Free energy of a mixed-spin Heisenberg cluster of five sites

Quantum spins a, c of size 5/2 and b, d, e of size 1 have H = ΣJ S·S′ = a·b + c·d + c·e − 2 (b·d + b·e + d·e). With ħ and Boltzmann's constant 1, bound F = −T ln Z at T = 3.

Bounds are rounded outwards (lower ones down, upper ones up), and the gaps between them come from the printed numbers.

There are 6² × 3³ = 972 states. With X = S(S + 1) = 35/4 and 2, the means mₙ of Hⁿ over them are m₁ = 0, m₂ = ΣJ²XX′/3 = (3×2×(35/4) + 3×4×2²)/3 = 67/2 and, with two triangles, bde and cde, m₃ = (2/3)ΣΠ(JX) − ΣJ³XX′/6 = (2/3)(−64 − 70) − (−87/2)/6 = −985/12. Exact integer traces give the next ones as 213797/72, −7802285/432, 335134679/864.

Adding angular momenta, a·b ≥ −7/2, −2 d·(b + e) ≥ −4, −2 b·e ≥ −2 and c·(d + e) ≥ −7, so H ≥ −33/2. Likewise a·b ≤ 5/2, −2 (b·d + b·e + d·e) ≤ 6 and c·(d + e) ≤ 5, so H ≤ 27/2.

Z/972 is the mean over the spectrum of φ(x) = exp(−(1/3)x), whose derivatives alternate in sign. A Gauss, Radau or Lobatto rule replaces the spectrum by a few weighted nodes with the same first K moments. It fixes none, one or both of those two ends as nodes, and the others are the roots of an orthogonal polynomial. By Hermite's remainder it overestimates Z if it has a node at −33/2, and otherwise underestimates it.
K = 2: Radau gives (134/1223) φ(−33/2) + 0.8904 φ(67/33) ≈ 26.81 + 0.45, so F ≥ −30.555.
   Radau gives (729/863) φ(−67/27) + (134/863) φ(27/2) ≈ 1.932 + 0.002, so F ≤ −22.616.
K = 3: Lobatto gives 0.0654085 φ(−33/2) + 0.8485 φ(−0.09731) + 0.08606 φ(27/2) ≈ 16.00 + 0.88 + 0.001, so F ≥ −29.117.
   Gauss, from the roots of 402x² + 985x − 13467, gives 0.396459 φ(−7.14128) + 0.6035 φ(4.691) ≈ 4.2855 + 0.1264, so F ≤ −25.090.
K = 4: Radau, from the roots of 95670x² − 156681x − 2410901, gives 0.030283 φ(−33/2) + 0.5138 φ(−4.267) + 0.4559 φ(5.905) ≈ 7.410 + 2.131 + 0.064, so F ≥ −27.425.
   Radau, from the roots of 87714x² + 534909x − 2144375, gives 0.27240 φ(−8.8582) + 0.6899 φ(2.760) + 0.03770 φ(27/2) ≈ 5.219 + 0.275 + 0.0004, so F ≤ −25.749.
K = 5: Lobatto, from the roots of x² + 1.8303x − 24.863, gives 0.021084 φ(−33/2) + 0.38733 φ(−5.9847) + 0.5693 φ(4.154) + 0.02229 φ(27/2) ≈ 5.159 + 2.847 + 0.143 + 0.0002, so F ≥ −26.932.
   Gauss, from the roots of x³ + 4.882x² − 76.68x − 81.45, gives 0.14098 φ(−11.119) + 0.5641 φ(−1.011) + 0.2949 φ(7.248) ≈ 5.738 + 0.790 + 0.026, so F ≤ −26.278.
K = 6: Radau, from the roots of x³ + 0.08993x² − 68.83x + 39.30, gives 0.01208 φ(−33/2) + 0.21707 φ(−8.6121) + 0.5503 φ(0.5742) + 0.2205 φ(7.948) ≈ 2.956 + 3.831 + 0.454 + 0.016, so F ≥ −26.584.
   Radau, from the roots of x³ + 8.775x² − 52.93x − 176.6, gives 0.10418 φ(−11.965) + 0.4802 φ(−2.565) + 0.4045 φ(5.755) + 0.01112 φ(27/2) ≈ 5.622 + 1.129 + 0.059 + 0.0001, so F ≤ −26.393.

Twenty traces took 0.4 s. Gaps are relative to −T ln 972 − F, which is 5.84 at the last row's midpoint, and K = 11 is skipped.
K | F ≥ | F ≤ | gap
6 | −26.584 | −26.393 | 3.3%
7 | −26.519 | −26.461 | 0.99%
8 | −26.485 | −26.472 | 0.22%
9 | −26.4805 | −26.4774 | 0.053%
10 | −26.47863 | −26.47807 | 0.0096%
12 | −26.478368 | −26.478349 | 0.00033%
13 | −26.4783608 | −26.4783577 | 5.3×10⁻⁵%
For the lower bound at K = 6, the floor −15.53 from a certified diagonalization gives −26.553.

The susceptibility has χT = tr M²e^(−H/T)/Z, with M = ΣSᶻ. The same rules bound that trace, on the spectrum weighted by M², and it is divided by the opposite bound on Z. The mean of M² over all states is ΣX/3 = 47/6, that of M²H is (2/9)ΣJXX′ = 19/3, and higher powers of H give 22511/108, −4747/216, 6036589/432, −36111223/864. With K = 12:
T | F ≥ | F ≤ | χT ≥ | χT ≤
12 | −84.030 | −84.029 | 7.127 | 7.128
6 | −44.313 | −44.312 | 6.171 | 6.172
3 | −26.479 | −26.478 | 4.398 | 4.399
3/2 | −19.531 | −19.524 | 2.82 | 2.86
3/4 | −17.15 | −16.95 | 1.60 | 3.02